Ground-state bootstrap of three coupled Kerr oscillators with two-photon driving

Bosonic modes a, b and c have, with no cut-off on the number of quanta,
  H = a†²a² + 2a†a − 0.5(a†² + a²) + 2b†²b² + b†b − 2(b†² + b²) + 0.5c†²c² − c†c − 0.5(c†² + c²) − 0.25(a†²b + b†a²) + 0.5(b†c† + bc).
Bound its lowest eigenvalue E₀ on both sides.

Bounds, including derived ones, are rounded outwards (lower ones down, upper ones up). Widths and growth factors come from the printed numbers.

Means are taken in a ground state, averaged over a → −a and complex conjugation, so they are real. The equations of motion are
  [a, H] = 2a†a² − 0.5a†b − a† + 2a
  [b, H] = 4b†b² − 0.25a² − 4b† + b + 0.5c†
  [c, H] = c†c² + 0.5b† − c† − c
Stationarity, ⟨[O, H]⟩ = 0, gives
  O = b: 4⟨b†b²⟩ − 0.25⟨a²⟩ − 3⟨b⟩ + 0.5⟨c⟩ = 0
  O = c: ⟨c†c²⟩ + 0.5⟨b⟩ − 2⟨c⟩ = 0
  O = a²: 4⟨a†a³⟩ − ⟨a†ab⟩ + 6⟨a²⟩ − 2⟨a†a⟩ − 0.5⟨b⟩ − 1 = 0
  O = b²: 8⟨b†b³⟩ − 0.5⟨a²b⟩ + 6⟨b²⟩ − 8⟨b†b⟩ + ⟨c†b⟩ − 4 = 0
  O = c²: 2⟨c†c³⟩ + ⟨c†b⟩ − ⟨c²⟩ − 2⟨c†c⟩ − 1 = 0
No operator lowers the ground energy, so ⟨O†[H, O]⟩ ≥ 0:
  O = a: −2⟨a†²a²⟩ + 0.5⟨b†a²⟩ + ⟨a²⟩ − 2⟨a†a⟩ ≥ 0
  O = a†: 2⟨a†²a²⟩ − 0.5⟨b†a²⟩ − ⟨a²⟩ + 6⟨a†a⟩ + 2 ≥ 0
  O = b: −4⟨b†²b²⟩ + 0.25⟨b†a²⟩ + 4⟨b²⟩ − ⟨b†b⟩ − 0.5⟨bc⟩ ≥ 0
  O = b†: 4⟨b†²b²⟩ − 0.25⟨b†a²⟩ − 4⟨b²⟩ + 9⟨b†b⟩ + 0.5⟨bc⟩ + 1 ≥ 0
  O = a†a: ⟨b†a²⟩ + 2⟨a²⟩ ≥ 0
  O = a†b: 2⟨a†²b†a²b⟩ − 4⟨a†b†²ab²⟩ + 0.25⟨a†b†a³⟩ − 0.5⟨b†²a²b⟩ − ⟨b†a²b⟩ + 4⟨a†ab²⟩ + 5⟨a†b†ab⟩ − 0.5⟨a†abc⟩ − 4⟨b†²b²⟩ + 0.25⟨b†a²⟩ + 4⟨b²⟩ + ⟨b†b⟩ − 0.5⟨bc⟩ ≥ 0

By themselves, squares O†O with O above degree 2 add nothing, since their leading terms can't cancel. They count in the rows that impose both ⟨O†O⟩ ≥ 0 and ⟨O†[H, O]⟩ ≥ 0. The table has the least and greatest ⟨H⟩ that the constraints allow, for all O up to a degree, from exactly checked semidefinite duals. The width between them is relative to 0.370, the best upper bound's gain over the best coherent state, whose energy is about −4.478.

constraints | free moments | lower | upper | width | seconds
squares only | 64 | −4.886 | none | — | 0.08
both, degree 2 | 113 | −4.884 | −1.807 | 8.3 | 0.5
both, degree 3 | 424 | −4.8499 | −4.554 | 0.80 | 40

A trial state with 18 oscillator states a mode gives E₀ ≤ −4.8479. With constraints left out at degree 3, each bound's distance from the opposite end of the best interval, [−4.8499, −4.8479], grows by the factor in brackets:

restriction | lower | upper
O above degree 2 only annihilates | −4.869 (×11) | −2.659 (×7.4)
O above degree 2 has at most one creation operator | −4.8561 (×4.1) | −3.914 (×3.2)
no O above degree 2 mixes modes | −4.860 (×6.1) | −3.602 (×4.2)
⟨O†[H, O]⟩ ≥ 0 only to degree 2, stationarity kept | −4.8506 (×1.4) | −4.166 (×2.3)
⟨O†O⟩ only to degree 2 | −4.874 (×13) | −3.559 (×4.4)

With ⟨H⟩ at most the trial state's energy, the constraints bound other means, beside uncertified values.

mean of | certified at degree 3 | an optimum with squares only
a†a | [0.0615, 0.0645] | 0.064
b†b | [0.934, 0.948] | 0.91
c†c | [2.474, 2.496] | 2.51
a†²a² | [0.0657, 0.0689] | 0.068
a†² + a² | [0.502, 0.520] | 0.51
a†b†ab | [0.0589, 0.0621] | 0.083

The best coherent state, rounded to a = 0, b = 1 and c = −1.5, gives E₀ ≤ −4.468. The ratio ⟨a†²a²⟩/⟨a†a⟩² is in [15.7, 18.3], so the quanta are bunched. The variance of i(a† − a) is in [0.603, 0.627], below the vacuum's 1.